Building the Kantorovich potential of four electrons on 10 sites of a face-centred cubic lattice

A finite lattice model has four electrons, at most one per site. With coordinates in units of 1/√2, the sites are A (1,2,0), B (0,0,1), C (2,0,1), D (1,1,1), E (0,2,1), F (2,2,1), G (1,0,2), H (0,1,2), J (2,1,2), K (1,2,2). The Coulomb pair energy 60/r is rounded to w = 60, 42, 35, 30 at squared distances r² = 1, 2, 3, 4. The mean occupations are ρ = A 0.25, B 0.95, C 0.35, D 0.45, E 0.35, F 0.25, G 0.45, H 0.45, J 0.25, K 0.25. A plan is a mixture of configurations (lists of occupied sites) with these means, and V is the least mean repulsion of any plan. No quantum state with these occupations has less.

The pair energies are
   B  C  D  E  F  G  H  J  K
A 35 35 60 60 60 30 35 35 42
B    42 60 42 30 60 60 35 35
C       60 30 42 60 35 60 35
D          60 60 60 60 60 60
E             42 35 60 35 60
F                35 35 60 60
G                   60 60 42
H                      42 60
J                         60

Given any potential u on the sites, call a configuration's repulsion minus its sum of u its net energy. If c is the lowest of the 210 net energies, averaging gives V ≥ c + Σ u_i ρ_i. Start from the Hartree potential Σ_{j≠i} w_ij ρ_j, rounded: u = A 157, B 144, C 163, D 213, E 169, F 161, G 186, H 187, J 178, K 180. The lowest is AGHJ, with c = 262 − 157 − 186 − 187 − 178 = −446, so V ≥ −446 + 685.7 = 239.7.

If every lowest configuration has at most k electrons in a set S, but ρ(S) > k, raising u on S by δ gains δ(ρ(S) − k), until a fuller configuration ties. Each step scans many sets for an S with a large gain. It lists the configurations that are lowest, then one that ties with them soonest and its present net energy. A site written twice counts double, and is raised by 2δ.
1. S = B has ρ = 0.95 but gets none from AGHJ. ABHJ has 1 there, at 242 − 157 − 144 − 187 − 178 = −424, so δ = 22. Now u = (157, 166, 163, 213, 169, 161, 186, 187, 178, 180), c = −446, V ≥ 260.6.
2. S = BCDEGH has ρ = 3 but gets 2 from ABHJ, AGHJ. ACGH has 3 there, at 255 − 157 − 163 − 186 − 187 = −438, so δ = 8. Now u = (157, 174, 171, 221, 177, 161, 194, 195, 178, 180), c = −462, V ≥ 268.6.
3. S = BCD has ρ = 1.75 but gets at most 1 from ABHJ, ACGH, ADGH, AGHJ, BEFG. ACDH has 2 there, at 285 − 157 − 171 − 221 − 195 = −459, so δ = 3. Now u = (157, 177, 174, 224, 177, 161, 194, 195, 178, 180), c = −465, V ≥ 270.85.
4. S = BCDGJK has ρ = 2.7 but gets 2 from ABHJ, ACDH, ACGH, ADGH, BEFG, CDEH. ABCK has 3 there, at 224 − 157 − 177 − 174 − 180 = −464, so δ = 1. Now u = (157, 178, 175, 225, 177, 161, 195, 195, 179, 181), c = −467, V ≥ 271.55.
5. S = BCDFGHJ has ρ = 3.15 but gets at most 3 from ABCK, ABGK, ABHJ, ACDH, ACGH, ADGH, BCDK, BCEK, BDEJ, BEFG, CDEG, CDEH. DFGH has 4 there, at 310 − 225 − 161 − 195 − 195 = −466, so δ = 1. Now u = (157, 179, 176, 226, 177, 162, 196, 196, 180, 181), c = −470, V ≥ 271.7.
6. S = BGHK has ρ = 2.1 but gets at most 2 from ABHJ, ACDH, ACGH, ADGH, BCDK, BDEJ, BEFG, CDEG, CDEH, DFGH. ABGK has 3 there, at 244 − 157 − 179 − 196 − 181 = −469, so δ = 1. Now u = (157, 180, 176, 226, 177, 162, 197, 197, 180, 182), c = −472, V ≥ 271.8.
7. S = BCDEGHJ has ρ = 3.25 but gets at most 3 from ABGK, ABHJ, ACGH, ADGH, BCDK, BEFG, DFGH. BDEJ has 4 there, at 292 − 180 − 226 − 177 − 180 = −471, so δ = 1. Now u = (157, 181, 177, 227, 178, 162, 198, 198, 181, 182), c = −475, V ≥ 272.05.
8. S = BGHK has ρ = 2.1 but gets at most 2 from ABHJ, ACGH, ADGH, BCDK, BDEJ, BEFG, CDEG, CDEH, DFGH. ABGK has 3 there, at 244 − 157 − 181 − 198 − 182 = −474, so δ = 1. Now u = (157, 182, 177, 227, 178, 162, 199, 199, 181, 183), c = −477, V ≥ 272.15.
9. S = BCDEGHJ has ρ = 3.25 but gets at most 3 from ABGK, ABHJ, ACGH, ADGH, BCDK, BEFG, DFGH. BDEJ has 4 there, at 292 − 182 − 227 − 178 − 181 = −476, so δ = 1. Now u = (157, 183, 178, 228, 179, 162, 200, 200, 182, 183), c = −480, V ≥ 272.4.
10. S = BGHK has ρ = 2.1 but gets at most 2 from ABHJ, ACGH, ADGH, BCDK, BDEJ, BEFG, CDEG, CDEH, DFGH. ABGK has 3 there, at 244 − 157 − 183 − 200 − 183 = −479, so δ = 1. Now u = (157, 184, 178, 228, 179, 162, 201, 201, 182, 184), c = −482, V ≥ 272.5.
11. S = BCDEGHJ has ρ = 3.25 but gets at most 3 from ABGK, ABHJ, ACGH, ADGH, BCDK, BEFG, DFGH. BDEJ has 4 there, at 292 − 184 − 228 − 179 − 182 = −481, so δ = 1. Now u = (157, 185, 179, 229, 180, 162, 202, 202, 183, 184), c = −485, V ≥ 272.75.
12. S = BGHK has ρ = 2.1 but gets at most 2 from ABHJ, ACGH, ADGH, BCDK, BDEJ, BEFG, CDEG, CDEH, DFGH. ABGK has 3 there, at 244 − 157 − 185 − 202 − 184 = −484, so δ = 1. Now u = (157, 186, 179, 229, 180, 162, 203, 203, 183, 185), c = −487, V ≥ 272.85.
13. S = BCDEGHJ has ρ = 3.25 but gets at most 3 from ABGK, ABHJ, ACGH, ADGH, BCDK, BEFG, DFGH. BDEJ has 4 there, at 292 − 186 − 229 − 180 − 183 = −486, so δ = 1. Now u = (157, 187, 180, 230, 181, 162, 204, 204, 184, 185), c = −490, V ≥ 273.1.
14. S = BGHK has ρ = 2.1 but gets at most 2 from ABHJ, ACGH, ADGH, BCDK, BDEJ, BEFG, CDEG, CDEH, DFGH. ABGK has 3 there, at 244 − 157 − 187 − 204 − 185 = −489, so δ = 1. Now u = (157, 188, 180, 230, 181, 162, 205, 205, 184, 186), c = −492, V ≥ 273.2.
15. S = BCDEGHJ has ρ = 3.25 but gets at most 3 from ABGK, ABHJ, ACGH, ADGH, BCDK, BCHK, BDGK, BEFG, DFGH. BDEJ has 4 there, at 292 − 188 − 230 − 181 − 184 = −491, so δ = 1. Now u = (157, 189, 181, 231, 182, 162, 206, 206, 185, 186), c = −495, V ≥ 273.45.
16. S = ABBCDEGH has ρ = 4.2 but gets at most 4 from ABHJ, ACGH, ADGH, BCDK, BCHK, BDEJ, BDGK, BEFG, BEGJ, CDEG, CDEH, CEGH, DFGH. ABCH has 5 there, at 242 − 157 − 189 − 181 − 206 = −491, so δ = 4. Now u = (161, 197, 185, 235, 186, 162, 210, 210, 185, 186), c = −511, V ≥ 274.25.
17. S = BCDFGHJ has ρ = 3.15 but gets 3 from ABCH, ABHJ, ACGH, ADGH, BCDK, BCHK, BDEG, BDEJ, BDGK, BEFG, BEGJ, CDEG, CDEH, CEGH. BCDH has 4 there, at 317 − 197 − 185 − 235 − 210 = −510, so δ = 1. Now u = (161, 198, 186, 236, 186, 163, 211, 211, 186, 186), c = −514, V ≥ 274.4.

The lowest configurations can now be mixed into ρ, and such a plan attains the bound:
probability | configuration | repulsion | sum of u
0.2 | BDGK | 60 + 60 + 35 + 60 + 60 + 42 = 317 | 831
0.2 | BEFG | 42 + 30 + 60 + 42 + 35 + 35 = 244 | 758
0.15 | ABHJ | 35 + 35 + 35 + 60 + 35 + 42 = 242 | 756
0.1 | ABCH | 35 + 35 + 35 + 42 + 60 + 35 = 242 | 756
0.1 | BCDH | 42 + 60 + 60 + 60 + 35 + 60 = 317 | 831
0.1 | BDEJ | 60 + 42 + 35 + 60 + 60 + 35 = 292 | 806
0.05 | BCFH | 42 + 30 + 60 + 42 + 35 + 35 = 244 | 758
0.05 | BCHK | 42 + 60 + 35 + 35 + 35 + 60 = 267 | 781
0.05 | CDEG | 60 + 30 + 60 + 60 + 60 + 35 = 305 | 819
Hence V = 0.2·317 + 0.2·244 + 0.15·242 + 0.1·242 + 0.1·317 + 0.1·292 + 0.05·244 + 0.05·267 + 0.05·305 = 274.4, which is 68.73 below the mean field, Σ_{i<j} w_ij ρ_i ρ_j = 343.13. Relative to that 68.73, the gap was 50% initially, 4.1% after step 4, 2.9% after step 9, 1.9% after step 13 and 0.22% after step 16.

An error in the potential leaves the bound valid, at this price:
change | a lowest configuration | change in c | change in Σ u_i ρ_i | loss
u_B + 5 | ABCH | −5 | 4.75 | 0.25
u_B − 5 | ACGH | 0 | −4.75 | 4.75
u_G + 5 | ACGH | −5 | 2.25 | 2.75
u_G − 5 | ABCH | 0 | −2.25 | 2.25
u_C + 5 | ABCH | −5 | 1.75 | 3.25
u_C − 5 | ABHJ | 0 | −1.75 | 1.75
u_A + 5 | ABCH | −5 | 1.25 | 3.75
u_A − 5 | BCDH | 0 | −1.25 | 1.25